Frustrated array of π junctions at offset charge 1/2 on the face-centred cubic lattice: moment bootstrap

On the infinite face-centred cubic lattice, each site has a phase θ and an integer charge n = −i∂/∂θ. A site has 12 neighbours. With ν = n − 1/2 and θ_ij = θ_i − θ_j,
H = ½ Σ ν_i² + 0.2 Σ_⟨ij⟩ cos θ_ij.
Bound the ground-state energy per site, e.

Bounds and proved ranges are rounded outwards (lower ends down, upper ends up). Gaps come from the rounded bounds.

A first lower bound is an uncertainty relation. Let C + iS = −0.2 Σ_j exp i(θ − θ_j) around a site, so that C² + S² ≤ 5.76. For A = ν − i(0.4)S, A†A ≥ 0 reads ν² ≥ 0.4C − 0.16S². A site's energy is at least ½ν² − ½C ≥ 0.08C² − 0.3C − 0.4608, so e ≥ −0.74205. Using instead ν² ≥ 1/4 and C ≤ 2.4 gives −1.075.

Trial states give the upper bounds −0.018 from a mean-field product with ⟨n⟩ = 0.50 and |⟨exp iθ⟩| = 0.68; −0.024 from a product of clusters of 4 sites.

The bootstrap works with the moments of a large periodic lattice's ground state, which stays a ground state when averaged over the space group, complex conjugation, the global phase and (θ, ν) → (−θ, −ν). Let 1 be a neighbour of site 0, with a prime for another such neighbour, and average over the choices. Products are Weyl-ordered. Then
e = ½⟨ν²⟩ + 1.2⟨cos(θ₀ − θ₁)⟩.
Minimizing this under constraints that the ground state obeys gives a lower bound. For any operators O, the matrix ⟨O†O′⟩ is positive (positivity), and ⟨[H, O]⟩ = 0 (stationarity). As no O can lower the energy, the matrix G(O, O′) = ½⟨O†[H, O′] + O′†[H, O]⟩ is positive too (stability). For example,
⟨[H, ν₀ exp i(θ₀ − θ₁)]⟩ = 0.1 + 1.1⟨cos(θ₁ − θ₁′)⟩ − ⟨ν₀ν₁ cos(θ₀ − θ₁)⟩ + ⟨ν₀² cos(θ₀ − θ₁)⟩ − 0.1⟨cos(2θ₀ − 2θ₁)⟩ − 1.1⟨cos(2θ₀ − θ₁ − θ₁′)⟩ = 0
G(ν, ν) = −1.2⟨cos(θ₀ − θ₁)⟩
G(exp(iθ), exp(iθ)) = 1/2
G(ν exp(iθ), ν exp(iθ)) = 1/8 + (3/2)⟨ν²⟩ − 1.2⟨cos(θ₀ − θ₁)⟩
G(exp(iθ), ν exp(iθ)) = 1/4 + ⟨ν²⟩

The first rung is positivity for the operators 1, ν₀, and ν_j and exp ±iθ_0j for the 12 neighbours j of site 0. Later rungs add stationarity and stability, which grow with the moments in use, and these groups of operators (not counting any that the first rung has):
phases (13 operators): exp iθ within one step
doubles (24 operators): exp 2iθ_ij on bonds at site 0
kicks (74 operators): exp iθ_i times 1, ν_i, ν_j or exp iθ_ij on the same bonds
currents (48 operators): ν_i exp ±iθ_ij there
integers: ⟨O†N(N − 1)O′⟩ is positive for phase factors O, as N = n₀ or n₀ + n_j is a whole number
Each dual certificate is checked in interval arithmetic. Its residual is controlled by a priori bounds from ⟨ν²⟩ ≤ 2.7, which holds because e is at most the energy of n = 0.

Each row keeps the earlier constraints. Where there was a choice, the first column shows the gap that each candidate would leave, and the best was taken. Gaps to −0.024 are relative to the best trial state's gain over the state n = 0, which is 1/8 + 0.024 = 0.149.
gap if added | added | moments | largest matrix | e ≥ | gap | seconds (other candidates excluded)
– | first rung | 14 | 38 | −0.213 | 127% | 0.01
phases 127%, doubles 127%, kicks 74%, currents 75%, integers 114%, stationarity 127%, stability 127% | kicks | 44 | 74 | −0.135 | 74% | 0.05
phases 74%, doubles 74%, currents 74%, integers 64%, stationarity 74%, stability 74% | integers | 139 | 74 | −0.120 | 64% | 0.1
phases 64%, doubles 64%, currents 62%, stationarity 63%, stability 64% | currents | 143 | 86 | −0.117 | 62% | 0.1
phases 62%, doubles 61%, stationarity 62%, stability 60% | stability | 335 | 86 | −0.113 | 60% | 1
phases 60%, doubles 59%, stationarity 56% | stationarity | 335 | 86 | −0.107 | 56% | 1
phases 56%, doubles 55% | doubles | 428 | 110 | −0.106 | 55% | 2
– | phases | 428 | 110 | −0.106 | 55% | 2
The last rung has 34 stationarity equations. Its gap is 68% without integers, 61% without stability, 60% without currents, 59% without stationarity, 56% without kicks, 56% without doubles and still 55% without phases.

Some optimal moments of the first and last rungs follow. They are uncertified, and quantities at an optimum use their unrounded values. Extremizing a moment on the last rung, with the energy held below the best trial state's, proves a range for it. A dash marks a first-rung moment that isn't in e.
moment | first rung | last rung | proved range
⟨ν²⟩ | 0.14 | 0.28 | 0.25 to 0.50
⟨cos(θ₀ − θ₁)⟩ | −0.233 | −0.204 | −0.226 to −0.127
⟨ν₀ν₁⟩ | – | −0.02 | −0.12 to 0.21
⟨cos(2θ₀ − 2θ₁)⟩ | – | 0.06 | −0.15 to 0.19
At the last optimum, G(exp(iθ), ν exp(iθ))² ≤ G(exp(iθ), exp(iθ)) G(ν exp(iθ), ν exp(iθ)) reads 0.529² ≤ 0.500 × 0.789. In all, −0.106 ≤ e ≤ −0.024. Fitted to the last rung's moments, the operator A ≈ ν₀ + 0.15i Σ_j sin θ_0j − 0.1i Σ_j sin 2θ_0j has ⟨A†A⟩ = 0.020 before rounding, against 0.28 for its first term alone, so its square is a nearly tight constraint.

With kicks, integers, currents, stability and stationarity added, at other Josephson couplings:
factor | e ≥ | trial state's e | ⟨ν²⟩
1/4 | 0.075 | 0.096 | 0.250 to 0.302
1/2 | 0.019 | 0.062 | 0.25 to 0.37
2 | −0.38 | −0.24 | 0.27 to 0.66
4 | −0.96 | −0.78 | 0.38 to 0.90